Bounds on the magnetization curve of the spin-1/2 Heisenberg antiferromagnet on the deltoidal trihexagonal lattice, J = (1, 1)

Spins 1/2 sit on the infinite deltoidal trihexagonal lattice (the dual of the tiling 3.4.6.4). Its 2D cell has six sites (A, B1 to B3, C1, C2), and B1(−1,1) is B1 shifted by (−1,1) cells. Each cell's twelve bonds form two symmetry classes:
class 1, J₁ = 1: A–B1, A–B1(−1,1), A–B2, A–B2(−1,0), A–B3, A–B3(0,1) (making a connected net)
class 2, J₂ = 1: B1–C1, B1–C2, B2–C1(0,1), B2–C2, B3–C1, B3–C2(−1,0) (making a connected net)
H = Σ J Sᵢ·Sⱼ − h Σ Sᶻᵢ counts each bond once, with ħ = 1. Bound the ground-state energy per site e at every h ≥ 0, and the field h* at which all spins become polarized.

Decimal bounds and ranges are rounded outwards (lower ends down, upper ends up). Gaps come from the rounded bounds.

Let c₁, c₂ be the mean of ⟨S·S⟩ over each class, and m that of ⟨Sᶻ⟩, which by site letter is m = (1/6)m(A) + (1/2)m(B) + (1/3)m(C). Then e = c₁ + c₂ − hm. A piece with total spin T has Tᶻ ≤ T, so any rising line under its levels, plotted against T, is an operator inequality in Tᶻ. Averaged over the piece's symmetry copies, it holds for these means in any state. S₁, S₂, … are a piece's spins as listed, and a sum of spins shares its letter with its quantum number.

The bond A–B1 has levels −3/4, 1/4 at T = 0, 1, so c₁ ≥ max[−3/4, m(A) + m(B) − 3/4].
The bond B1–C1 likewise gives c₂ ≥ max[−3/4, m(B) + m(C) − 3/4].
(a) On the six-arm star {A, B1, B2, B3, B2(−1,0), B3(0,1), B1(−1,1)}, K = S₂+…+S₇ and T = S₁+K give S₁·K = (1/2)T(T+1) − (1/2)K(K+1) − 3/8. Its lowest level for each T is −1, −3/2, −2, 3/2 at T = 1/2, 3/2, 5/2, 7/2, and Tᶻ averages to m(A) + 6m(B). So
  6c₁ ≥ max[−2, (7/2)m(A) + 21m(B) − 43/4].
(b) On the four-arm star {B1, A, C1, C2, A(1,−1)}, K = S₂+S₃+S₄+S₅ and T = S₁+K give S₁·K = (1/2)T(T+1) − (1/2)K(K+1) − 3/8. Its lowest level for each T is −1, −3/2, 1 at T = 1/2, 3/2, 5/2, and Tᶻ averages to 2m(A) + m(B) + 2m(C). So
  2c₁ + 2c₂ ≥ max[−3/2, 5m(A) + (5/2)m(B) + 5m(C) − 21/4].
(c) On the square {A, C1, B1, B3} (opposite corners first), K = S₁+S₂, L = S₃+S₄ and T = K+L give K·L = (1/2)T(T+1) − (1/2)L(L+1) − (1/2)K(K+1). Its lowest level for each T is −2, −1, 1 at T = 0, 1, 2, and Tᶻ averages to m(A) + 2m(B) + m(C). So
  2c₁ + 2c₂ ≥ max[−2, m(A) + 2m(B) + m(C) − 2, 2m(A) + 4m(B) + 2m(C) − 3].

Minimizing e under these, with c₁ ≤ 1/4, c₂ ≤ 1/4, |m(A)| ≤ 1/2, |m(B)| ≤ 1/2 and |m(C)| ≤ 1/2, gives a broken line:
h | optimal c₁, c₂ | optimal m(A), m(B), m(C) | e ≥
0 to 2 | −1/3, −5/12 | 1/3, −1/6, 1/2 | −3/4 − (5/36)h
2 to 3 | −1/3, −1/6 | 19/60, 1/10, 29/60 | −1/2 − (19/72)h
3 to 16/3 | −1/3, 1/6 | 0, 5/12, 1/2 | −1/6 − (3/8)h
above 16/3 | 1/4, 1/4 | 1/2, 1/2, 1/2 | 1/2 − (1/2)h
As e is concave in h, and its slope is at least −1/2, only the corners need proof, each by a positive combination of the inequalities:
  h = 0: e = (c₁ + c₂) ≥ −3/4
  h = 2: e = (1/3)(c₂ − m(B) − m(C)) + (1/3)c₁ + (1/3)(2c₁ + 2c₂ − m(A) − 2m(B) − m(C)) ≥ −1/4 − 1/9 − 2/3 = −37/36
  h = 3: e = (1/2)(c₁ − m(A) − m(B)) + (c₂ − m(B) − m(C)) + (1/2)c₁ ≥ −3/8 − 3/4 − 1/6 = −31/24
  h = 16/3: e = (7/9)(−m(C)) + (11/15)(c₁ − m(A) − m(B)) + (c₂ − m(B) − m(C)) + (1/45)(12c₁ − 7m(A) − 42m(B)) ≥ −7/18 − 11/20 − 3/4 − 43/90 = −13/6

Trial states give upper bounds. In the cone state the spins have azimuth 0° at A, 180° at B1, 180° at B2, 180° at B3, 0° at C1, 0° at C2 in every cell, and one polar angle θ. So e ≤ −(1/2) sin²θ + (1/2) cos²θ − (1/2)h cos θ, which is least at cos θ = (1/4)h, up to 1.
State 1 has A, C1 and C2 down and the rest up: c₁ = −1/4, c₂ = −1/4 and m = 0, so e ≤ −1/2.
State 2 has all spins up: c₁ = 1/4, c₂ = 1/4 and m = 1/2, so e ≤ 1/2 − (1/2)h.

The pieces are added one at a time below. Gaps are relative to 0.500, the size of the trial energy at h = 0. The last column is what the inequalities allow once e is at most the trial energy, before that is rounded.
h | e ≥ from bonds | with (a) | with (b) | with (c) | e ≤ | gap | m over its saturated value
0 | −1.500 | −1.084 | −0.750 | −0.750 | −0.500 (state 1) | 50% | ≤ 0.53
1 | −1.500 | −1.153 | −0.931 | −0.889 | −0.562 (cone) | 65% | ≤ 0.73
2 | −1.500 | −1.223 | −1.112 | −1.028 | −0.750 (cone) | 56% | ≤ 0.85
3 | −1.500 | −1.292 | −1.292 | −1.292 | −1.062 (cone) | 46% | 0.20 to 0.95
4 | −1.834 | −1.667 | −1.667 | −1.667 | −1.500 (state 2) | 33% | 0.47 to 1.00
5 | −2.167 | −2.042 | −2.042 | −2.042 | −2.000 (state 2) | 8.4% | 0.70 to 1.00

Above h = 16/3 the lower bound equals the polarized state's energy, so h* ≤ 16/3. The cone is lower than that state up to h = 4. Small tilts εu, with u = 4, −2, −2, −2, 1, 1 on A, B1, B2, B3, C1, C2, do better. As Σ(uᵢ − uⱼ)² is 216 and 54 by class, they change a cell's energy by ε²/2 times hΣSᵢuᵢ² − ΣJSᵢSⱼ(uᵢ − uⱼ)² = 15h − 135/2, which is negative for h < 9/2. So 4.500 ≤ h* ≤ 5.334.